Testing a trial state with one node for a quartic-plus-octic potential in two dimensions

(a) A particle in two dimensions has H = −∇² + V with V = 9r⁸ − 2r⁴ (ħ²/2m = 1). E₀ < E₁ < … are its levels with angular momentum ℓ = 1. Writing ψ = re^(iθ)f(r) makes f a radial function in 4 dimensions, with ∇²f = f″ + 3f′/r and weight r³. The state f = (r² − 2/5)φ with φ = e^(−5r²/2) has as many nodes as the eigenfunction of E₁, and mean energy C. Prove or refute the claim E₁ ≤ C.
(b) E₀ < E₁ < … are its levels with angular momentum ℓ = 3. Writing ψ = r³e^(3iθ)f(r) makes f a radial function in 8 dimensions, with ∇²f = f″ + 7f′/r and weight r⁷. The state f = (r² − 2/3)φ with φ = e^(−3r²) has as many nodes as the eigenfunction of E₁, and mean energy C. The rest is as in (a).

Bounds are rounded outwards (lower ones down, upper ones up), and C is rounded towards E₁. Gaps and percentages come from the rounded numbers as printed.

(a) The variational principle covers the trial state only if it is orthogonal to the exact lowest state. Here f′/φ = 4r − 5r³. Averaging over the normalized φ², ⟨rⁿ⁺²⟩/⟨rⁿ⟩ = (n + 4)/10, so ⟨r²⟩ = 2/5, ⟨r⁴⟩ = 6/25, ⟨r⁶⟩ = 24/125, ⟨r⁸⟩ = 24/125, ⟨r¹⁰⟩ = 144/625 and ⟨r¹²⟩ = 1008/3125. Then
  norm = ⟨r⁴ − 4r²/5 + 4/25⟩ = 6/25 − 8/25 + 4/25 = 2/25
  kinetic = ⟨25r⁶ − 40r⁴ + 16r²⟩ = 24/5 − 48/5 + 32/5 = 8/5
  potential = ⟨9r¹² − 36r¹⁰/5 − 14r⁸/25 + 8r⁶/5 − 8r⁴/25⟩ = 9072/3125 − 5184/3125 − 336/3125 + 192/625 − 48/625 = 4272/3125
so C = (8/5 + 4272/3125)/(2/25) = 4636/125 > 37.0.

The harmonic potential V₀ = 25r² has levels eₙ = 5(4n + 4). Since
  V − V₀ + 55/3 = 9r⁸ − 2r⁴ − 25r² + 55/3 = 9(r⁴ − 7/8)² + (55/4)(r² − 10/11)² + 167/2112 ≥ 0
min–max gives E₁ ≥ 40 − 55/3 = 65/3.

A second Ritz value is always an upper bound. Take φ = e^(−3r²) and the orthogonal χ = (r² − 1/3)φ. Matrix elements are taken as (g, Hh) = ∫(g′h′ + Vgh). Averaging over the normalized φ², ⟨rⁿ⁺²⟩/⟨rⁿ⟩ = (n + 4)/12, so ⟨r²⟩ = 1/3, ⟨r⁴⟩ = 1/6, ⟨r⁶⟩ = 1/9, ⟨r⁸⟩ = 5/54, ⟨r¹⁰⟩ = 5/54 and ⟨r¹²⟩ = 35/324. Then
  (φ, Hφ) = ⟨9r⁸ − 2r⁴ + 36r²⟩ = 5/6 − 1/3 + 12 = 25/2
  (φ, Hχ) = ⟨9r¹⁰ − 3r⁸ − 2r⁶ + 110r⁴/3 − 24r²⟩ = 5/6 − 5/18 − 2/9 + 55/9 − 8 = −14/9
  (χ, Hχ) = ⟨9r¹² − 6r¹⁰ − r⁸ + 112r⁶/3 − 434r⁴/9 + 16r²⟩ = 35/36 − 5/9 − 5/54 + 112/27 − 217/27 + 16/3 = 191/108
  ‖χ‖² = ⟨r⁴ − 2r²/3 + 1/9⟩ = 1/6 − 2/9 + 1/9 = 1/18
The Ritz values solve (E − 25/2)(E − 191/6) = 392/9, so E₀ ≤ 133/6 − √((29/3)² + 392/9) = 133/6 − √137 < 10.5 and E₁ ≤ 133/6 + √((29/3)² + 392/9) = 133/6 + √137 < 33.9. That is less than C, so the claim is true here.

So 21.6 ≤ E₁ ≤ 33.9, a gap of 57% of the spacing E₁ − E₀ (21.6). Numerically (uncertified) E₁ ≈ 31.72. On the same scale the lower bound misses it by 47%, and the upper by 10%.

(b) Here f′/φ = 6r − 6r³. Averaging over the normalized φ², ⟨rⁿ⁺²⟩/⟨rⁿ⟩ = (n + 8)/12, so ⟨r²⟩ = 2/3, ⟨r⁴⟩ = 5/9, ⟨r⁶⟩ = 5/9, ⟨r⁸⟩ = 35/54, ⟨r¹⁰⟩ = 70/81 and ⟨r¹²⟩ = 35/27. Then
  norm = ⟨r⁴ − 4r²/3 + 4/9⟩ = 5/9 − 8/9 + 4/9 = 1/9
  kinetic = ⟨36r⁶ − 72r⁴ + 36r²⟩ = 20 − 40 + 24 = 4
  potential = ⟨9r¹² − 12r¹⁰ + 2r⁸ + 8r⁶/3 − 8r⁴/9⟩ = 35/3 − 280/27 + 35/27 + 40/27 − 40/81 = 290/81
so C = (4 + 290/81)/(1/9) = 614/9 > 68.2.

Let ξ = P exp(−∫W dr) have one node. States that vanish at ξ's node form a subspace of codimension one, on which Barta's argument works on each side, so E₁ ≥ inf U with U = Hξ/ξ = V + div W − W² + (2WP′ − ∇²P)/P and div W = W′ + 7W/r. W is chosen to cancel the pole, and primes mean d/dr. Take P = r² − 7/10 and W = 5r³/2 + 111r/28. Then
  2WP′ − ∇²P = 10r⁴ + 111r²/7 − 16 = (10r² + 160/7)(r² − 7/10)
  V + div W − W² = 9r⁸ − 25r⁶/4 − 611r⁴/28 + 7279r²/784 + 222/7
  U = 9r⁸ − 25r⁶/4 − 611r⁴/28 + 15119r²/784 + 382/7
  U − 54 = (r² − 7/6)²(9r⁴ + 59r²/4 + 29/84) + 2r²/147 + 307/3024 ≥ 0
so E₁ ≥ 54.

Take φ = r e^(−4r²) and the orthogonal χ = (r² − 5/8)φ. Averaging over the normalized φ², ⟨rⁿ⁺²⟩/⟨rⁿ⟩ = (n + 10)/16, so ⟨1/r²⟩ = 2, ⟨r²⟩ = 5/8, ⟨r⁴⟩ = 15/32, ⟨r⁶⟩ = 105/256, ⟨r⁸⟩ = 105/256, ⟨r¹⁰⟩ = 945/2048 and ⟨r¹²⟩ = 4725/8192. Then
  (φ, Hφ) = ⟨9r⁸ − 2r⁴ + 64r² − 16 + 1/r²⟩ = 945/256 − 15/16 + 40 − 16 + 2 = 7361/256
  (φ, Hχ) = ⟨9r¹⁰ − 45r⁸/8 − 2r⁶ + 261r⁴/4 − 72r² + 13 − 5/(8r²)⟩ = 8505/2048 − 4725/2048 − 105/128 + 3915/128 − 45 + 13 − 5/4 = −839/512
  (χ, Hχ) = ⟨9r¹² − 45r¹⁰/4 + 97r⁸/64 + 133r⁶/2 − 4121r⁴/32 + 74r² − 10 + 25/(64r²)⟩ = 42525/8192 − 42525/8192 + 10185/16384 + 13965/512 − 61815/1024 + 185/4 − 10 + 25/32 = 74745/16384
  ‖χ‖² = ⟨r⁴ − 5r²/4 + 25/64⟩ = 15/32 − 25/32 + 25/64 = 5/64
The Ritz values solve (E − 7361/256)(E − 14949/256) = 703921/20480, so E₀ ≤ 11155/256 − √((1897/128)² + 703921/20480) < 27.7 and E₁ ≤ 11155/256 + √((1897/128)² + 703921/20480) < 59.6. That is less than C, so the claim is true here.

So 54.0 ≤ E₁ ≤ 59.6, a gap of 18% of the spacing E₁ − E₀ (30.6). Numerically (uncertified) E₁ ≈ 57.79. On the same scale the lower bound misses it by 12%, and the upper by 5.9%.